Proving the ground-state spin of the complete graph on 8 sites as a site energy varies

The eight sites have one orbital each, and the 28 bonds are 1–2–…–8, 1–3, 1–4, 1–5, 1–6, 1–7, 1–8, 2–4, 2–5, 2–6, 2–7, 2–8, 3–5, 3–6, 3–7, 3–8, 4–6, 4–7, 4–8, 5–7, 5–8 and 6–8. The Hamiltonian is H = −t Σ hᵢⱼ + Σ εᵢnᵢ + U Σ nᵢ↑nᵢ↓, where hᵢⱼ = Σσ (c†ᵢσ cⱼσ + h.c.) hops along a bond. Here t = 1 and U = 8, so energies are in units of t. The site energy εᵢ is −2 on site 3, and 0 elsewhere.

Let H(λ) be this Hamiltonian with the energy of site 2 lowered by λ. E(S) is the finite model's lowest energy with nine electrons and total spin S. Which spin is lowest at each point of 3 ≤ λ ≤ 6?

Lower bounds are rounded down, intervals where the spin is proved are rounded inwards, and those that contain a crossing outwards. Percentages come from the printed intervals.

Values on a grid prove nothing in between, but each E is a minimum of functions linear in λ, and so is concave. It therefore lies above the chord through any two lower bounds, between their points, and below the straight line ⟨H(λ)⟩ of any one trial state, whose slope is that state's occupation of the shifted sites, with a minus sign. The lower bounds below come from verified Cholesky factorizations (the numbers of multiplets are 2352 for S = 1/2 and eight for S = 7/2; 18 s in all), and the lines from the lowest state at each point, rounded upwards.

λ | E(1/2) ≥ | line above E(1/2) | E(7/2) ≥ | line above E(7/2) | other spins ≥
3 | −3.9992 | 0.8554 − 1.6181λ | −4.8101 | −1.1183 − 1.2305λ | −4.4831
4.5 | −6.6273 | 1.6848 − 1.847λ | −6.7284 | −0.7299 − 1.3329λ | −6.6250
4.7 | −6.9983 | 1.7568 − 1.8627λ | −6.9966 | −0.6553 − 1.3492λ | −6.9608
5 | −7.5602 | 1.8517 − 1.8823λ | −7.4052 | −0.5325 − 1.3745λ | −7.4936
6 | −9.4661 | 2.0838 − 1.9249λ | −8.8245 | −0.0313 − 1.4655λ | −9.3304

The lines above E(7/2) from λ = 3 and 4.5 meet at λ ≈ 3.79297, at a height of −5.7855. The nearest rival chord, under the other spins, is at −5.6154 there and clears both ends too, so S = 7/2 on that whole interval. Between λ = 4.5 and 4.7, the chord under E(1/2) minus the line −0.7299 − 1.3329λ above E(7/2) goes from 0.10065 to −0.00377, which gives S = 7/2 from 4.5 up to 4.692. Between λ = 5 and 4.7, the chord under E(7/2) minus the line 1.8517 − 1.8823λ above E(1/2) goes from 0.1546 to −0.00149, which gives S = 1/2 from 5 down to 4.703. The points were chosen one at a time, each near the middle of a long stretch that was still open. Using every interval's chords and the lines from its two ends, they decide this much:

point added | proved | share of the range left open
3 and 6 | S = 7/2 on (3, 3.84); S = 1/2 on (5.57, 6) | 58%
5 | S = 7/2 on (3, 4.32); S = 1/2 on (4.83, 6) | 17%
4.5 | S = 7/2 on (3, 4.688); S = 1/2 on (4.707, 6) | 0.63%
4.7 | S = 7/2 on (3, 4.6965); S = 1/2 on (4.6976, 6) | 0.037%

The octet and the doublet cross somewhere in 4.6965 ≤ λ ≤ 4.6976. At λ = 4.7 their lines' slopes are −1.3492 and −1.8627, so raising λ favours the doublet.